Positive kernels for the spin-1 chain with Ising couplings 1/r², short-range XX bonds and short-range Ising bonds

Each site n ∈ ℤ has a spin Sₙ of length 1 (ħ = 1), and

H = Σₙ Σᵣ J(r) SᶻₙSᶻₙ₊ᵣ + Σₙ [0.5 (SˣₙSˣₙ₊₁ + SʸₙSʸₙ₊₁ + SᶻₙSᶻₙ₊₁)],

with J(r) = 1/r² for every r ≥ 1. Bound the ground-state energy per site, e, with no cut-off on the range.

Bounds are rounded outwards (lower ones down, upper ones up), and each term of a lower bound is rounded down. Gaps and percentages come from the printed numbers.

For a block of ℓ adjacent spins with total spin T, let Q(ℓ) = (Tᶻ)² ≥ 0. Summed over positions, it holds each pair at distance r < ℓ with weight 2(ℓ − r), and each (Sᶻₙ)² with weight ℓ. Since J = 1, 1/4, 1/9, 1/16, 1/25, 1/36, … is convex, the numbers a(ℓ) = [J(ℓ − 1) − 2J(ℓ) + J(ℓ + 1)]/2 are positive: a(4) = 47/3600, a(5) = 37/7200, a(6) ≈ 0.00243, a(7) ≈ 0.00129, …. Per site, the sum of a(ℓ)Q(ℓ) over ℓ ≥ 4 is ½G(0) (Sᶻₙ)² + Σᵣ G(r) SᶻₙSᶻₙ₊ᵣ, where G equals J for r ≥ 3 and continues inwards along a straight line, G(2) = 23/144, G(1) = 5/24 and G(0) = 37/144. G is called a positive kernel because this operator is nonnegative.

Taking that operator out of H leaves J − G = 19/24 at r = 1 and 13/144 at r = 2, the short-range terms, and the self-energy −(37/288) (Sᶻₙ)². This is the sum of the translates of

K = (31/48) (Sᶻ₁Sᶻ₂ + Sᶻ₂Sᶻ₃) + (13/144) Sᶻ₁Sᶻ₃ + (1/4) (Sˣ₁Sˣ₂ + Sʸ₁Sʸ₂ + Sˣ₂Sˣ₃ + Sʸ₂Sʸ₃) − (37/864) [(Sᶻ₁)² + (Sᶻ₂)² + (Sᶻ₃)²],

and so at least K's lowest level per site. The sectors of K begin at −1.096 for total Sᶻ = 0 (7 states), −1.43021 for ±1 (6), −0.167 for ±2 (3) and 361/288 ≈ 1.253 for ±3 (1). So e ≥ −1.4303.

A matrix-product state of bond dimension 24, with blocks of over 49 spins bounded piecewise by Cauchy–Schwarz, gives e ≤ −1.3898. It has ⟨Q(4)⟩ = 0.04, ⟨Q(5)⟩ = 0.96, ⟨Q(6)⟩ = 0.04, ⟨Q(7)⟩ = 0.96 and ⟨Q(12)⟩ = 0.04. Its Σ a(ℓ)⟨Q(ℓ)⟩ over 4 ≤ ℓ ≤ 49 is 0.0078, which is 19% of the gap from −1.3898 down to −1.4303.

Using only blocks with ℓ ≥ 6 gives G(0), …, G(4) ≈ 0.1011, 0.0889, 0.0767, 0.0644, 0.0522, so J − G ≈ 0.9111, 0.1733, 0.0467, 0.0103. Sharing each remaining term unevenly among its copies on five spins gives

K = 0.25 Sᶻ₁Sᶻ₂ + 0.45 Sᶻ₂Sᶻ₃ + 0.4611 Sᶻ₃Sᶻ₄ + 0.25 Sᶻ₄Sᶻ₅ + 0.2 Sᶻ₁Sᶻ₃ − 0.2267 Sᶻ₂Sᶻ₄ + 0.2 Sᶻ₃Sᶻ₅ + 0.02335 Sᶻ₁Sᶻ₄ + 0.02335 Sᶻ₂Sᶻ₅ + 0.0103 Sᶻ₁Sᶻ₅ + 0.1 (Sˣ₁Sˣ₂ + Sʸ₁Sʸ₂) + 0.15 (Sˣ₂Sˣ₃ + Sʸ₂Sʸ₃) + 0.15 (Sˣ₃Sˣ₄ + Sʸ₃Sʸ₄) + 0.1 (Sˣ₄Sˣ₅ + Sʸ₄Sʸ₅) + 0.05 (Sᶻ₁)² − 0.15 (Sᶻ₂)² + 0.1494 (Sᶻ₃)² − 0.15 (Sᶻ₄)² + 0.05 (Sᶻ₅)².

The lowest sectors of K begin at −1.391 for total Sᶻ = 0, −1.3949 for ±1, −1.220 for ±2 and −1.067 for ±3. So e ≥ −1.3949 − 0.0002 (rounding of the couplings) = −1.3951.

Below, couplings that fit in a cluster are bounded by minimizing over density matrices with equal left and right marginals. The longer ones are each set to their least value, −J(r), or absorbed in a kernel that equals J at those distances. It is the straight line, or an optimized one that may hold any squares of weighted sums of 25 adjacent spins. A gap is the distance to −1.3898 as a fraction of |e| ≈ 1.3898.

spins | ΣJ beyond the cluster | bond by bond | gap | straight line | gap | optimized | gap | its time
3 | 0.39 | −1.733 | 25% | −1.414 | 1.7% | −1.406 | 1.2% | 0.1 s
4 | 0.28 | −1.721 | 24% | −1.408 | 1.3% | −1.401 | 0.81% | 0.2 s
5 | 0.22 | −1.591 | 14% | −1.3937 | 0.28% | −1.3915 | 0.12% | 0.6 s

Altogether −1.3915 ≤ e ≤ −1.3898. The lower bound comes from the table's optimized entry for five spins, by a separate certificate that is not printed. On five spins the optimized kernel leaves a gap of 0.0017, 118 times smaller than the 0.2012 from bounding far bonds one by one. The kernels there, and the uncertified means of SᶻₙSᶻₙ₊ᵣ, are:

r | J | straight-line G | optimized G | mean with the optimized G | in the trial state
0 | – | 0.101 | 0.071 | – | –
1 | 1.0 | 0.089 | 0.061 | −0.939 | −0.944
2 | 0.25 | 0.077 | 0.054 | 0.918 | 0.924
3 | 0.11 | 0.064 | 0.049 | −0.917 | −0.923
4 | 0.063 | 0.052 | 0.044 | 0.934 | 0.923